The transverse-field Ising model on a 9-site fragment of the kagome lattice, at Γ = 1

With Pauli matrices on 9 sites, H = C − Γ Σ Xᵢ and C = Σ J ZᵢZⱼ over 11 bonds:
J = 1 on 1–2, 1–3, 2–3, 3–4, 3–5, 4–5, 5–6, 5–7, 6–7, 6–8, 7–9
Bound the lowest energy E₀.

Bounds are rounded outwards (lower ones down, upper ones up), and the values g(b) are rounded down before they are summed. Errors come from the printed bounds.

C is least, −5, in 54 configurations, such as {3,7,8} down, which frustrates 1–2, 4–5, 5–6. So −5 − 9×1 = −14 ≤ E₀ ≤ −9, the energy with every X = 1. Give each site half of its bonds' energy, of size at most ½Σ|J|. Xᵢ anticommutes with that, so E₀ ≥ −2×√(1² + 0.5²) − 3×√(1² + 1²) − 2×√(1² + 1.5²) − 2×√(1² + 2²) ≥ −14.557. That ignores frustration. Sharing out only 0.35C, and bounding the rest by C's minimum, E₀ ≥ −0.65×5 − 2×√(1² + 0.175²) − 3×√(1² + 0.35²) − 2×√(1² + 0.525²) − 2×√(1² + 0.7²) ≥ −13.160.

No off-diagonal element is positive, so E₀ ≥ min Hψ/ψ over configurations, for any ψ > 0 (Barta). Take ψ = r^(C/2) with r = 0.705. If flipping site i raises C by 2bᵢ, then Hψ/ψ = Σ g(bᵢ) with g(b) = −b/2 − 0.705ᵇ, which is at least −2.248 at b = 4, −1.851 at 3, −1.498 at 2, −1.205 at 1, −1 at 0, −0.919 at −1, −1.012 at −2, −1.354 at −3, −2.049 at −4. The worst configuration at each value of C:
C | configurations | down spins of the worst | Hψ/ψ
−5 | 54 | {3,7,8} | g(4) + g(3) + 3g(1) + 4g(0) ≥ −11.714
−3 | 108 | {3,6} | g(4) + g(3) + g(1) + 4g(0) + 2g(−1) ≥ −11.142
−1 | 108 | {1,2,3,4,6,7} | g(4) + 4g(1) + g(0) + 3g(−2) ≥ −11.104
1 | 108 | {3,8} | g(4) + g(1) + 3g(0) + 2g(−1) + g(−2) + g(−3) ≥ −10.657
3 | 72 | {7,8} | g(3) + 3g(1) + 4g(−2) + g(−4) ≥ −11.563
5 | 36 | {6} | g(3) + g(1) + 2g(−1) + 4g(−2) + g(−4) ≥ −10.991
7 | 20 | {1…7} | 2g(1) + 2g(−1) + 3g(−2) + 2g(−4) ≥ −11.382
9 | 4 | {8} | g(1) + 2g(−1) + 3g(−2) + g(−3) + 2g(−4) ≥ −11.531
11 | 2 | {} | 2g(−1) + 3g(−2) + 2g(−3) + 2g(−4) ≥ −11.68
So Barta's bound is E₀ ≥ −11.714.

The eigenvector certifies −10.92890 ≤ E₀ ≤ −10.92889. It has mean X ≈ 0.85, and weight ≈ 0.46 on the 54 minima of C. Optimized Barta and Rayleigh bounds, with sizes counted after symmetry, and errors from that upper end relative to the 1.92889 that it gains below −9:
  log ψ ∝ C (1 parameter): −11.711 (41%) and −10.889 (2.1%)
  a weight per bond (8 parameters): −11.313 (20%) and −10.902 (1.4%)
  + ZᵢZⱼ at distance 2 (14 parameters): −11.052 (6.4%) and −10.9262 (0.14%)
  + all ZᵢZⱼ (19 parameters): −11.023 (4.9%) and −10.9276 (0.067%)
  + any function of each bᵢ (24 parameters): −10.954 (1.3%) and −10.92870 (<0.01%)
Minimizing ⟨H⟩ subject only to ⟨O†O⟩ ≥ 0 needs no enumeration. It gives −11.138 (11%; 63 moments) with O spanned by 1 and single Paulis, −11.138 (11%; 121 moments) with bond ZZ too and −10.9309 (0.10%; 578 moments, 0.2 s) with all bond strings.

The two simple lower bounds at other fields, each retuned, with wC shared out among the sites and the rest bounded by C's minimum:
Γ | w | anticommutation ≥ | r | Barta ≥ | E₀ ≤
0.25 | 0.1 | −7.05 | 0.49 | −6.42 | −5.99
3 | 1 | −29.49 | 0.862 | −28.34 | −27.80
10 | 1 | −90.80 | 0.9527 | −90.47 | −90.26